Proving the ground-state spin of a seven-site cluster with 11 bonds as a hopping varies

The seven sites have one orbital each, and the 11 bonds are 1–2–3–4–5–6, 1–5, 2–4, 2–5, 2–6, 4–6 and 5–7. The Hamiltonian is H = −t Σ hᵢⱼ + Σ εᵢnᵢ + U Σ nᵢ↑nᵢ↓, where hᵢⱼ = Σσ (c†ᵢσ cⱼσ + h.c.) hops along a bond. Here t = 1 and U = 4, so energies are in units of t. The site energy εᵢ is 1 on site 5, and 0 elsewhere.

Let H(λ) be this Hamiltonian with the hopping on 2–6 multiplied by λ. E(S) is the finite model's lowest energy with six electrons and total spin S. Which spin is lowest at each point of 0.8 ≤ λ ≤ 2.4?

Lower bounds are rounded down, intervals where the spin is proved are rounded inwards, and those that contain a crossing outwards. Percentages come from the printed intervals.

Values on a grid prove nothing in between, but each E is a minimum of functions linear in λ, and so is concave. It therefore lies above the chord through any two lower bounds, between their points, and below the straight line ⟨H(λ)⟩ of any one trial state, whose slope is that state's hopping energy on the scaled bonds per unit λ. The lower bounds below come from verified Cholesky factorizations (the numbers of multiplets are 490 for S = 0 and 588 for S = 1; 1.0 s in all), and the lines from the lowest state at each point, rounded upwards.

λ | E(0) ≥ | line above E(0) | E(1) ≥ | line above E(1) | other spins ≥
0.8 | −5.3672 | −5.277 − 0.1126λ | −5.3048 | −5.0291 − 0.3445λ | −4.4606
1.05 | −5.4213 | −5.0733 − 0.3312λ | −5.4160 | −4.8398 − 0.5487λ | −4.6756
1.08 | −5.4317 | −5.0403 − 0.3622λ | −5.4329 | −4.8125 − 0.5743λ | −4.7050
1.2 | −5.4830 | −4.8871 − 0.4965λ | −5.5080 | −4.6956 − 0.6768λ | −4.8285
1.5 | −5.6879 | −4.38 − 0.8718λ | −5.7481 | −4.3703 − 0.9184λ | −5.1700
2 | −6.2544 | −3.5742 − 1.34λ | −6.2886 | −3.8463 − 1.221λ | −5.8167
2.2 | −6.5334 | −3.3561 − 1.4441λ | −6.5418 | −3.6636 − 1.3082λ | −6.0961
2.26 | −6.6208 | −3.3004 − 1.4691λ | −6.6210 | −3.6117 − 1.3314λ | −6.1819
2.4 | −6.8302 | −3.1838 − 1.5192λ | −6.8109 | −3.4956 − 1.3813λ | −6.3852

The lines above E(1) from λ = 1.5 and 2 meet at λ ≈ 1.7317, at a height of −5.9607. The nearest rival chord, under E(0), is at −5.9504 there and clears both ends too, so S = 1 on that whole interval. Between λ = 2.4 and 2.26, the chord under E(1) minus the line −3.1838 − 1.5192λ above E(0) goes from 0.01898 to −0.003808, which gives S = 0 from 2.4 down to 2.284. Between λ = 1.08 and 1.05, the chord under E(0) minus the line −4.8125 − 0.5743λ above E(1) goes from 0.001044 to −0.005785, which gives S = 1 from 1.08 down to 1.0755. The points were chosen one at a time, each near the middle of a long stretch that was still open. Using every interval's chords and the lines from its two ends, they decide this much:

point added | proved | share of the range left open
0.8 and 2.4 | S = 0 on (0.8, 0.87) and (2.37, 2.4) | 94%
1.5 | S = 0 on (0.8, 0.91) and (2.35, 2.4); S = 1 on (1.37, 1.67) | 71%
2 | S = 0 on (0.8, 0.91) and (2.32, 2.4); S = 1 on (1.37, 2.15) | 39%
1.2 | S = 0 on (0.8, 0.95) and (2.32, 2.4); S = 1 on (1.14, 2.15) | 23%
1.05 | S = 0 on (0.8, 1.06) and (2.32, 2.4); S = 1 on (1.09, 2.15) | 13%
2.2 | S = 0 on (0.8, 1.067) and (2.289, 2.4); S = 1 on (1.09, 2.246) | 4.1%
2.26 | S = 0 on (0.8, 1.067) and (2.264, 2.4); S = 1 on (1.09, 2.258) | 1.8%
1.08 | S = 0 on (0.8, 1.0729) and (2.2639, 2.4); S = 1 on (1.0755, 2.2589) | 0.48%

The singlet and the triplet cross somewhere in 1.0729 ≤ λ ≤ 1.0755. At λ = 1.08 their lines' slopes are −0.3622 and −0.5743, so raising λ favours the triplet. The triplet and the singlet cross somewhere in 2.2589 ≤ λ ≤ 2.2639. At λ = 2.26 their lines' slopes are −1.3314 and −1.4691, so raising λ favours the singlet.